A moment bootstrap for the Hubbard model on the ladder with unequal legs at n = 3/4

Spin-½ electrons move on an infinite one-dimensional lattice with sites A and B in each cell. Each cell's bonds, with the far end's cell offset in brackets, are of three types:
  α (one leg): A–A(1), with t = 1
  β (the other leg): B–B(1), with t = 0.5
  γ (rungs): A–B, with t = 1
Each site has three bonds.

  H = −Σ_bonds t T_ij + Σ_sites U d_i,

with T_ij = Σ_σ (c†_iσ c_jσ + h.c.), n_i = n_i↑ + n_i↓ and d_i = n_i↑ n_i↓. Here U = 3. There are n = 3/4 electrons per site, or 3/2 per cell, and e is the ground-state energy per site. Which families of operators raise the lower bound on e most?

Bounds on e are rounded outwards (lower ones down, upper ones up). Gaps and percentages come from the rounded bounds.

For any operators O_a, the matrix ⟨O_a† O_b⟩ is positive semidefinite. The expectation values (moments) of a ground state averaged over the symmetries of H obey this. So the least energy of all symmetric moments that do, and that have the given density, is a lower bound, which a sum of squares certifies. Sites are named by position, so B1 is site B of cell 1. The equations of motion
  [c↑(A1), H] = −[c↑(A0) + c↑(B1) + c↑(A2)] + 3 n↓(A1) c↑(A1),
  [c↑(B1), H] = −0.5 [c↑(B0) + c↑(B2)] − c↑(A1) + 3 n↓(B1) c↑(B1)
suggest which O to try.

Positive density matrices on single bonds, kept throughout, give e ≥ −1.5975. At that optimum the amplitudes g = ⟨c†_i↑ c_j↑⟩ around site A have Σg² = 2 × 0.445² + 0.351² ≈ 0.519, above Pauli's limit ⟨n↑⟩(1 − ⟨n↑⟩) = 0.459 × 0.541 ≈ 0.248. Operators are taken from windows: those of radius 0 and 1, counted in bonds, around the sites A0 B0 A1 B1 A2 hold 5 and 9 sites. Taking as O every c_i and c†_i in the largest window gives −1.1319. That optimum has Σg² = 2 × 0.249² + 0.228² ≈ 0.176. The site is empty, spin up, spin down or doubly occupied with probabilities 0.21631, 0.381825, 0.381825 and 0.02004, for which Cauchy–Schwarz allows 0.381825(√0.21631 + √0.02004)² ≈ 0.141, so no state has these moments. Adding b_iσ = (2n_i,−σ − 1)c_iσ gives −0.9594.

Upper bounds come from trial states. Uncorrelated sites, filled at random so as to minimize just the on-site terms, have energy 0. A Hartree–Fock state in a tripled cell (local spins up to 0.27, hardly any net spin) gives e ≤ −0.7568. Matrix-product states of bond dimension 16, 40 and 100 give e ≤ −0.8252, −0.8361 and −0.8401. A gap is the distance from a lower bound to −0.8401, relative to the energy 0.8401 gained over the uncorrelated sites.

Each round now tries every remaining family and keeps the best. One-site operators fill the window of radius 1, and the others that of radius 0, which has 5 bonds. Here a pair i, j is a bond; l is two bonds from i; ñ_i = n_i − 1; S is the spin. Adjoints and all spin components are included. The 4-site ρ is the density matrix of the sites A0 B0 A1 B1. A ground state also has ⟨[H, O]⟩ = 0, which is tried for number-conserving O of low degree whose equation needs no new moments. Each entry is the rise of the rounded lower bound, in percent of the distance 0.1193 from −0.9594 to the upper bound, and 0 stands for anything under 0.05.
family | new moments at first | round 1 | round 2 | round 3 | round 4 | round 5 | round 6
{n_i, n_i², S_i, c†_i c_j} | 105 | 0.1 | 0.3 | 1.3 | 0 | 0 | 0
{c_i c_i, c_i c_j} | 37 | 0 | 0.4 | 0 | 0.2 | 0 | 0
ñ_i c_j | 79 | 4.9 | 4.7 | 4.3 | kept | kept | kept
S_i c_j | 91 | 19.7 | 9.0 | kept | kept | kept | kept
c†_i c_j c_j | 78 | 5.0 | 2.8 | 2.7 | 3.3 | kept | kept
ñ_i ñ_j | 8 | 0 | 0 | 0 | 0 | 0 | 0
{c†_i b_j, b†_i b_j} | 149 | 0.2 | 0 | 0 | 0 | 0 | 0
S_i b_j | 91 | 7.1 | 3.3 | 4.1 | 2.5 | 1.7 | 1.5
ñ_i b_j | 79 | 1.7 | 2.3 | 1.6 | 0.5 | 0.4 | 0.3
ñ_i c_l | 69 | 2.3 | 0.9 | 2.2 | 1.8 | 1.7 | 1.4
S_i S_l | 15 | 0 | 0 | 0 | 0 | 0 | 0
4-site ρ | 478 | 24.4 | kept | kept | kept | kept | kept
⟨[H, O]⟩ = 0 | 0 | 1.8 | 0.7 | 0.6 | 0.3 | 1.8 | kept
Once c†_i c_j c_j is in, the gain from ⟨[H, O]⟩ = 0 grows from 0.3% to 1.8%. Once S_i c_j is in, the gain from ñ_i c_l grows from 0.9% to 2.2%.

In the ladder each row adds to those above it. The last columns are some uncertified means at one optimum. Sums and limits use their unrounded values.
added | moments | largest matrix | seconds for this solve alone | lower bound | gap | d_i on A | T_ij on α | T_ij on β | T_ij on γ | S_i·S_j on α | Σg² | its Cauchy–Schwarz limit
bonds only | 30 | 4 | <0.1 | −1.5975 | 90% | 0.156 | 1.780 | 1.161 | 1.406 | −0.393 | 0.519 | 0.236
c_i | 39 | 9 | <0.1 | −1.1319 | 35% | 0.020 | 0.996 | 0.863 | 0.912 | −0.426 | 0.176 | 0.141
b_i | 61 | 18 | <0.1 | −0.9594 | 14% | 0.054 | 0.858 | 0.658 | 0.974 | −0.199 | 0.151 | 0.194
4-site ρ | 539 | 36 | 1 | −0.9303 | 11% | 0.068 | 0.958 | 0.786 | 0.818 | −0.119 | 0.157 | 0.206
S_i c_j | 599 | 36 | 1 | −0.9196 | 9.5% | 0.073 | 0.924 | 0.755 | 0.866 | −0.123 | 0.154 | 0.210
ñ_i c_j | 667 | 38 | 1 | −0.9145 | 8.9% | 0.076 | 0.932 | 0.755 | 0.857 | −0.128 | 0.155 | 0.212
c†_i c_j c_j | 751 | 48 | 1 | −0.9106 | 8.4% | 0.076 | 0.922 | 0.735 | 0.871 | −0.123 | 0.154 | 0.212
⟨[H, O]⟩ = 0 | 751 | 48 | 2 | −0.9084 | 8.1% | 0.079 | 0.929 | 0.732 | 0.871 | −0.125 | 0.155 | 0.214
S_i b_j | 873 | 58 | 2 | −0.9066 | 7.9% | 0.079 | 0.928 | 0.727 | 0.873 | −0.125 | 0.155 | 0.214
all the others at once | 1469 | 76 | 4 | −0.9043 | 7.6% | 0.080 | 0.936 | 0.738 | 0.860 | −0.126 | 0.156 | 0.215
A spin with three neighbours has Σ_j S_i·S_j ≥ −1.25. In the row 'c_i', site A holds a spin with probability 0.764, which allows −0.955, yet the sum is −1.207. The later rows respect this to 0.01 at that site.

From the bound −0.9066 after round 6, leaving out c_i costs 0.0947; b_i costs 0.0384; 4-site ρ costs 0.0116; S_i c_j costs 0.0103; ñ_i c_j costs 0.0060; c†_i c_j c_j costs 0.0048; ⟨[H, O]⟩ = 0 costs 0.0020; S_i b_j costs 0.0018.

The gap 0.0642 of the best bound splits among the terms of H by the difference of their uncertified means:
term | coefficient per site | mean in the bound | in the best trial state | part of the gap
d_i on A | 1.5 | 0.080 | 0.084 | 0.006
d_i on B | 1.5 | 0.038 | 0.044 | 0.009
T_ij on α bonds | −0.5 | 0.936 | 0.800 | 0.068
T_ij on β bonds | −0.25 | 0.738 | 0.470 | 0.067
T_ij on γ bonds | −0.5 | 0.860 | 1.032 | −0.086

Result: −0.9043 ≤ e ≤ −0.8401, a gap of 7.6%. The best mean-field energy found, −0.7568, is too high by 0.0833 to 0.1475.